Quantum bond vibrations in p-terphenyl, C₁₈H₁₄

In a Su–Schrieffer–Heeger model without Coulomb terms, 18 π electrons in all, each of spin ½, move on 18 carbon atoms, bonded along 1–2–3–4–5–6–7–8–9–10–11–12–7, 1–6, 10–13–14–15–16–17–18–13. The one-electron matrix h has −t on each of the 20 bonds, and each t is the coordinate of its own untruncated oscillator, with the potential (t − 1)²/κ and the quantum ω. In units of an unstrained bond's hopping, κ = 0.6 and ω = 0.2. Enclose the ground energy E, counted from the free oscillators' zero-point energy.

Bounds are rounded outwards (lower ones down, upper ones up), and both terms of a bond's energy are rounded so as to lower it. The tables' gaps come from the printed numbers.

At t = 1, det(x + h) = (x − 1)⁴(x + 1)⁴(x⁵ − 8x³ + 2x² + 15x − 8)(x⁵ − 8x³ − 2x² + 15x + 8). The occupied Hückel levels are −2.348, −2.154, −1.845, −1.447, −1.000, −1.000, −1.000, −1.000, −0.593, which before rounding give −24.772. A Lewis structure that doubles 1–6, 2–3, 4–5, 7–12, 8–9, 10–11, 13–18, 14–15, 16–17, at t = 1.6, gives E ≤ −9·2.6 = −23.4.

At any geometry the electrons' energy is at least −tr|X|, with X = h − μ, and tr|X| ≤ tr(A + XA⁻¹X)/2 for every matrix A > 0. That is quadratic in the t's, so H lies above a set of softened harmonic oscillators. For μ = 0 and a diagonal A, each atom adds −A/2. A bond gains −ct², with c the mean of 1/A on its two atoms, and its ground energy is −c/(1 − κc) + (ω/2)(√(1 − κc) − 1).
A = 2.1, as in McClelland's bound, gives E ≥ −18·1.05 − 20(0.6667 + 0.0155) = −32.544. Better, take A = 2 on the 14 atoms with two bonds and 2.4 on the four atoms with three bonds:
ten bonds of type 2–2: c = 1/2, 1 − κc = 7/10, energy −0.7143 − 0.0164
eight bonds of type 2–3: c = 11/24, 1 − κc = 29/40, energy −0.6322 − 0.0149
two bonds of type 3–3: c = 5/12, 1 − κc = 3/4, energy −0.5556 − 0.0134
So E ≥ −(14·2 + 4·2.4)/2 − 10·0.7307 − 8·0.6471 − 2·0.569 = −32.4218.

From above, relaxing the bonds to t = 1 + κp, with p the bond order, moves the levels to −3.17, −2.93, −2.59, −1.93, −1.41, −1.41, −1.41, −1.38, −0.86, at an elastic cost of 4.715. From the unrounded levels, that determinant gives E ≤ −29.476, and mixing in states with one phonon and one electron–hole pair gives E ≤ −29.577 (20 ms). The unrounded levels' HOMO–LUMO gap goes from 1.185 to 1.730. The tables give upper minus lower bound relative to the upper bound's gain over Hückel, here 4.805. The choice A = |X|, with μ at the Fermi level, makes the inequality exact at one geometry. At the relaxed one its diagonal is 1.81, 1.87, 1.84, 1.87, 1.81, 2.12, 2.10, 1.82, 1.82, 2.10, 1.82, 1.82, 2.12, 1.81, 1.87, 1.84, 1.87, 1.81. The first two rows are worked above, and each later bound is a separate certificate with a full matrix A.
A | E ≥ | gap
a number | −32.544 | 62%
by number of bonds | −32.4218 | 59%
|X| with every t ≈ 1.37 | −29.937 | 7.5%
|X| at the relaxed geometry | −29.891 | 6.5%
optimized (7 ms) | −29.886 | 6.4%

At the relaxed geometry the comparison potential touches the true one and is convex, so for classical nuclei that geometry is the global minimum (to 10⁻⁶ in energy). The optimized A leaves frequencies of 0.75 to 0.86 times ω. Against the determinant it loses 0.410, 1.1% of that in the potential's minimum and 98.9% in zero-point energy, while the phonon admixture gains 0.101. Uncertified:
bonds | Hückel p | relaxed t | mean t in the lower bound
1–2, 4–5, 14–15, 17–18 | 0.68 | 1.41 | 1.40
1–6, 5–6, 13–14, 13–18 | 0.62 | 1.38 | 1.37
2–3, 3–4, 15–16, 16–17 | 0.66 | 1.40 | 1.39
6–7, 10–13 | 0.37 | 1.20 | 1.20
7–8, 7–12, 9–10, 10–11 | 0.61 | 1.37 | 1.36
8–9, 11–12 | 0.69 | 1.41 | 1.41

one change | range of relaxed t | E ≥, relaxed A | E ≥, optimized A | E ≤ | gap
ω = 0.03 | as above | −29.539 | −29.539 | −29.492 | 1.0%
ω = 0.3 | as above | −30.098 | −30.087 | −29.622 | 9.6%
ω = 0.5 | as above | −30.512 | −30.483 | −29.701 | 16%
ω = 1 | as above | −31.547 | −31.440 | −29.861 | 31%
κ = 0.1 | 1.04 to 1.07 | −25.638 | −25.638 | −25.576 | 7.7%
κ = 0.2 | 1.07 to 1.14 | −26.497 | −26.496 | −26.379 | 7.3%
κ = 0.3 | 1.11 to 1.21 | −27.351 | −27.350 | −27.180 | 7.1%
κ = 1.2 | 1.36 to 1.82 | −34.901 | −34.890 | −34.358 | 5.5%
κ = 1.5 | 1.42 to 2.03 | −37.386 | −37.372 | −36.746 | 5.2%